Young-diagram inequalities for an SU(3) strip with three sites, one triangle and one pentagon per cell

For each n ∈ ℤ, the sites aₙ, bₙ and cₙ have three states (colours), P swaps two sites, and

H = Σₙ [2 [P(aₙ, bₙ) + P(bₙ, aₙ₊₁)] + P(aₙ, cₙ) + P(cₙ, aₙ₊₂) + P(bₙ, bₙ₊₁)].

Bound the ground-state energy per cell, e, in exact rationals.

Bounds and percentage ranges are rounded outwards (lower ends down, upper ends up), but values after ≈ are rounded to the nearest. The gap and percentages come from the printed bounds.

Averaged over n, let x = ⟨P(aₙ, bₙ) + P(bₙ, aₙ₊₁)⟩/2, y = ⟨P(aₙ, cₙ) + P(cₙ, aₙ₊₂)⟩/2 and z = ⟨P(bₙ, bₙ₊₁)⟩, so that e = 4x + 2y + z. A block here is two groups of sites, with one coupling inside each and one between them. The sum P(A) of all swaps in a group equals Σ(column − row) over the boxes of its Young diagram, which has at most three rows and is written by row lengths. The swaps across are P(A; B) = P(A ∪ B) − P(A) − P(B), and α⊗β → γ gives the diagrams of A, B and A ∪ B. A block's lowest level, averaged over its images under the lattice's symmetries, is a linear inequality on the means, and a linear program combines these.

Single bonds give x ≥ −1, y ≥ −1 and z ≥ −1, so e ≥ −4 − 2 − 1 = −7. Such blocks of three gain nothing in x, y and z alone.

Blocks of four sites:
- P(b₁, b₂, c₂; a₂) is least for [21]⊗[1] → [211], at −2 − 0 = −2, so 2x + y ≥ −2 (the last optimum had −3).
- P(c₁, b₂, c₃; a₃) is least for [21]⊗[1] → [211], at −2 − 0 = −2, so x + 2y ≥ −2 (was −3).
- P(b₁, a₂, b₃; b₂) is least for [21]⊗[1] → [211], at −2 − 0 = −2, so x + 2z ≥ −2 (was −3).
Then e = (5/3)(2x + y) + (1/6)(x + 2y) + (1/2)(x + 2z) ≥ −10/3 − 1/3 − 1 = −14/3 ≈ −4.6667. An optimal point is x = −2/3, y = −2/3, z = −2/3.

Blocks of up to five sites:
- P(c₁, b₂, b₃, c₃; a₃) is least for [22]⊗[1] → [221], at −2 − 0 = −2, tied with [31]⊗[1] → [311], so x + y ≥ −1 (was −4/3).
- P(b₁, a₂, a₃, b₃; b₂) is least for [22]⊗[1] → [221], at −2 − 0 = −2, tied with [31]⊗[1] → [311], so x + z ≥ −1 (was −4/3).
- 2P(b₁, b₂; a₂) − P(b₁, b₂) is least for [11]⊗[1] → [111], at 2(−3 + 1) − (−1) = −3, tied with [2]⊗[1] → [21], so 4x − z ≥ −3.
Then e = 2(x + y) + (6/5)(x + z) + (1/5)(4x − z) ≥ −2 − 6/5 − 3/5 = −19/5 = −3.8. An optimal point is x = −4/5, y = −1/5, z = −1/5. Such blocks of six gain nothing in x, y and z alone.

Bring in the uncoupled p = ⟨P(aₙ, aₙ₊₁)⟩, which must cancel in the end:
- P(c₁, a₂, b₂, b₃, c₃; a₃) is least for [32]⊗[1] → [321], at 0 − 2 = −2, tied with [41]⊗[1] → [411], so 2x + 2y + p ≥ −2.
- 2P(a₁, a₂; b₁) − P(a₁, a₂) is least for [11]⊗[1] → [111], at 2(−3 + 1) − (−1) = −3, tied with [2]⊗[1] → [21], so 4x − p ≥ −3.
Then e = (3/2)(x + y) + (1/4)(2x + 2y + p) + (x + z) + (1/4)(4x − p) ≥ −3/2 − 1/2 − 1 − 3/4 = −15/4 = −3.75. An optimal point is x = −3/4, y = −1/4, z = −1/4, p = 0.

All two-group blocks of up to six among nine consecutive sites (ordered a₁, b₁, c₁, a₂, …), with 16 unknowns, stay at −15/4. The uncoupled p was picked with hindsight, by trying subsets of the means in this program's certificate.

From above, take products of antisymmetrized blocks. A swap is −1 inside one, and between blocks its mean is the chance of equal colours. Periods of 1, 2, 3 and 4 cells were searched.
- Single sites, repeated every two cells: give colour 1 to a₁, a₂, colour 2 to b₁, c₁, c₂ and colour 3 to b₂. Then x = 0, y = 0 and z = 0, so e ≤ 0.
- Pairs, repeated every two cells: antisymmetrize a₁b₁ in colours {1, 2} and a₂b₂ in colours {1, 3}; give colour 2 to c₂ and colour 3 to c₁. Then x = (−2×1 + 2×1/4)/4 = −3/8, y = 0 and z = 1/4, so e ≤ −5/4 = −1.25.
- Up to three sites, repeated every three cells: antisymmetrize b₁a₂b₂ in a singlet, c₂a₄c₄ in a singlet and a₃b₃c₃ in a singlet. Then x = (3×1/3 − 3×1)/6 = −1/3, y = (−3×1 + 3×1/3)/6 = −1/3 and z = (−1 + 2×1/3)/3 = −1/9, so e ≤ −19/9 ≈ −2.1111.

Numerically, weighted clusters of 9 sites certify e ≥ −3.441 (1 s for the best cluster tried), and a matrix-product state of bond dimension 32 certifies e ≤ −2.956 (5 s). The gap between the rational bounds −15/4 and −19/9 is 1.64, about 31% of the best upper bound's depth below the infinite-temperature energy of 7/3. By the numerical bounds, the rational lower bound's own error is 18 to 49% of that gap.

The matrix-product state has x = −0.557, y = −0.264, z = −0.200 and p = 0.330 (uncertified).

With coupling J on the y and z bonds, e = 4x + 2Jy + Jz. Leaving out the uncoupled pairs, the inequalities above give:

J | optimal x, y, z | e ≥
0 to 4/3 | −4/5, −1/5, −1/5 | −16/5 − (3/5)J
4/3 to 8 | 0, −1, −1 | −3J